Weighted clusters for the spin-1 bilinear-biquadratic model on the square-octagon lattice with centred octagons, J = (1, 1, 1), b = −1

Spins 1 sit on the infinite square-octagon lattice with centred octagons. Its 2D cell has five sites (A, B1 to B4), and B4(1,0) is B4 shifted by (1,0) cells. Each cell's 14 bonds form three symmetry classes:
class 1, J₁ = 1: B1–B2, B1–B4(1,0), B2–B3(0,1), B3–B4(1,−1) (making squares)
class 2, J₂ = 1: B1–B3, B2–B4 (making dimers)
class 3, J₃ = 1: A–B1, A–B1(−1,0), A–B2, A–B2(0,−1), A–B3, A–B3(−1,0), A–B4, A–B4(0,−1) (spokes, making a connected net)
H = Σ J [Sᵢ·Sⱼ + b (Sᵢ·Sⱼ)²] counts each bond once, with b = −1 and ħ = 1. Bound the ground-state energy per site, e.

Bounds are rounded outwards (lower ones down, upper ones up), and a tiny safety margin can shift even round values. Unless stated otherwise, gaps and percentages come from the printed numbers.

Let c₁, c₂, c₃ be the means of ⟨S·S⟩ over each class and q₁, q₂, q₃ those of ⟨(S·S)²⟩ over each class. Then e = 0.8 c₁ + 0.4 c₂ + 1.6 c₃ − 0.8 q₁ − 0.4 q₂ − 1.6 q₃. One bond has S·S = −2, −1, 1 at total spin 0, 1, 2, with levels −6, −2, 0. Term by term, e ≥ −(14/5) × 6 = −16.8000.

Any state bounds e from above. These repeat a unit along the given cell vectors, perhaps with commuting or disjoint gates on top, so that interval arithmetic can evaluate them on the infinite lattice.
optimized unit | repeated by | e ≤
ten unentangled spins | (1,1) (1,−1) | −6.1543
two 10-site clusters | (2,0) (0,2) | −6.8914
two 10-site clusters joined by four 3-site and four 2-site gates | (2,−2) (1,1) | −7.1603

For Anderson's cluster bound, spread one cell's total couplings, 4 for c₁, 2 for c₂, 8 for c₃, −4 for q₁, −2 for q₂ and −8 for q₃, over the matching terms in a cluster, to make an operator W. Averaged over its symmetry copies, ⟨W⟩ = 5e in the ground state, so e ≥ λ/5 for its lowest eigenvalue λ. The weights can be tuned, and other terms added with weights that cancel over equivalent places, since neither changes that average. These are five of 29 clusters tried with tuned weights, each the best trade-off of bound and simplicity in its size range, except IV, picked as a weaker contrast:
I, a class-2 bond with three of its six neighbours: B1, B3, A, A(1,0), B2(0,−1)
II, B1 with its five neighbours: B1, B3, A, A(1,0), B2, B4(1,0)
III, a class-2 bond with its six neighbours: B1, B3, A, A(1,0), B2, B2(0,−1), B4(1,0), B4(1,−1)
IV, a class-1 bond with six of its seven neighbours: B1, B2, B3(0,1), B4(1,0), A(1,0), A(0,1), B3, B4
V, a triangle with seven of its nine neighbours: A, B1, B3, A(1,0), B2, B2(0,−1), B4(1,0), B4(1,−1), B4, B4(0,−1)

The table has certified lower bounds on e, with the number of free weights in brackets. The gap is from a row's best bound to the best trial state's energy, relative to 3.4270, that state's depth below the infinite-temperature energy −56/15.
cluster | sites | bonds by class | equal weights | tuned weights | added pair terms | added four-site terms | gap | seconds
I | 5 | 1+1+5 | −9.6635 | −8.6074 (8) | none free | −8.6074 (9) | 42% | 0.1
II | 6 | 2+1+6 | −9.2984 | −8.1468 (4) | none free | none free | 29% | 0.2
III | 8 | 4+1+8 | −8.5596 | −8.0305 (2) | none free | none free | 25% | 0.4
IV | 8 | 4+2+6 | −9.3020 | −8.4805 (8) | −8.4315 (12) | −8.3803 (28) | 36% | 2
V | 10 | 4+3+10 | −8.4556 | −7.8505 (12) | −7.8222 (22) | not run | 19% | 24
On V, tuned weights close 47% of the gap from −8.4556 and added pair terms 2.2%. The 6 sites of II beat the 8 of IV by 0.2335.

Number the sites of V from 1 to 10. Each row's terms share its weight evenly.
for | terms | equal weight | mean in a ground state of that W | tuned weight
c₁ | 2–5, 3–6 | 2 | −1.119 | 2.7
c₁ | 2–7, 3–8 | 2 | −0.917 | 1.3
c₂ | 2–3 | 2/3 | −0.138 | 1.1
c₂ | 5–9, 6–10 | 4/3 | −1.179 | 0.9
c₃ | 1–2, 1–3 | 1.6 | −0.494 | 0.5
c₃ | 1–5, 1–6 | 1.6 | 0.178 | 3.1
c₃ | 1–9, 1–10 | 1.6 | −0.854 | 0.7
c₃ | 2–4, 3–4 | 1.6 | 0.028 | 1.6
c₃ | 4–7, 4–8 | 1.6 | −0.962 | 2.1
q₁ | 2–5, 3–6 | −2 | 2.788 | −1.5
q₁ | 2–7, 3–8 | −2 | 2.627 | −2.5
q₂ | 2–3 | −2/3 | 1.695 | −2.4
q₂ | 5–9, 6–10 | −4/3 | 2.944 | 0.4
q₃ | 1–2, 1–3 | −1.6 | 2.093 | −5.2
q₃ | 1–5, 1–6 | −1.6 | 1.657 | −0.3
q₃ | 1–9, 1–10 | −1.6 | 2.568 | −1.3
q₃ | 2–4, 3–4 | −1.6 | 1.705 | −2.3
q₃ | 4–7, 4–8 | −1.6 | 2.783 | 1.1
Equal weights let c₃ be −0.962 on 4–7 but 0.178 on the equivalent 1–5. Tuning gives these two terms the weights 1.1 and 1.6, and both means become −0.373 in a mixture of the tuned W's lowest states. For total Sᶻ = 0, 1, 2, 3, 4, W's lowest levels are −39.2560, −39.2353, −39.1770, −38.8389, −38.6769, and no other sector goes below the least of them. With these rounded weights, interval Cholesky factorization proves W ≥ −39.2561, so e ≥ −7.8513. The table's −7.8505 comes from a separate certificate, with the weights tuned to seven decimals.

That optimum still tells apart operators that the lattice makes equivalent. Added terms equalize the sets (a), (b) and (c) in turn, each the best of up to four tried, using six of the ten further free weights.
set | added terms | mean just before its turn | weight
(a) | (S·S)² on 5–6 | 1.956 | −0.45
(a) | (S·S)² on 7–8 | 2.002 | −0.12
(a) | (S·S)² on 9–10 | 2.359 | 0.57
(b) | (S·S)² on 2–6, 3–5 | 1.460 | −0.64
(b) | (S·S)² on 2–8, 3–7 | 1.455 | −0.16
(b) | (S·S)² on 2–9, 3–10 | 1.579 | 0.8
(c) | S·S on 5–6 | −0.349 | −0.18
(c) | S·S on 7–8 | −0.359 | −0.18
(c) | S·S on 9–10 | −0.145 | 0.36
The 18 earlier weights are now 2.73, 1.27, 1.41, 0.59, 2.01, 4.58, −1.93, 1.5, 1.84, −1.73, −2.27, −2.17, 0.17, −4.16, 1.07, −3.7, −2.24, 1.03. With this rounding, W ≥ −39.1168, so e ≥ −7.8234, a gain of 0.0279. With unrounded weights, the three steps bring 33%, 41% and 26% of the gain. The table's −7.8222 comes from a separate certificate, with all 22 free weights tuned to seven decimals.

The best lower bound is the table's entry for V with added pair terms, whose certificate isn't printed. So −7.8222 ≤ e ≤ −7.1603, which is 1.0060 to 1.6679 below the unentangled state's −6.1543. Diagonalizing 10 sites with periods (1,1) (1,−1) gives an uncertified −7.6798.
uncertified mean | optimum of cluster V | best trial state | difference × coefficient in e
c₁ | −0.7619 | −0.7148 | 0.0377
c₂ | −0.7151 | −0.6554 | 0.0239
c₃ | −0.3729 | −0.2297 | 0.2291
q₁ | 2.3883 | 2.3409 | 0.0379
q₂ | 2.3941 | 2.2908 | 0.0413
q₃ | 2.1635 | 1.9811 | 0.2918
The last column adds up to 0.6617, which differs from cluster V's gap of 0.6619 owing to rounding.

Retuning cluster III, without added terms, at other values of b gives these bounds, beside some of its uncertified means:
b | e ≥ | q₁ | q₂ | q₃
−1.75 | −12.9602 | 2.32 | 2.31 | 2.39
−1.5 | −11.3115 | 2.31 | 2.31 | 2.38
−1.25 | −9.6673 | 2.31 | 2.30 | 2.37
−0.75 | −6.4072 | 2.29 | 2.29 | 2.32
−0.5 | −4.8107 | 2.25 | 2.27 | 2.25
0 | −2.0125 | 1.90 | 1.85 | 1.36
Used as a trial state at another b, the original ground state has energy e + (0.8 q₁ + 0.4 q₂ + 1.6 q₃)(b + 1), which can't be below that row's bound. Since e ≤ −7.1603, b = 0 gives 0.8 q₁ + 0.4 q₂ + 1.6 q₃ ≥ (−2.0125 + 7.1603)/1 ≥ 5.147 and b = −1.75 gives 0.8 q₁ + 0.4 q₂ + 1.6 q₃ ≤ (−12.9602 + 7.1603)/(−0.75) ≤ 7.734.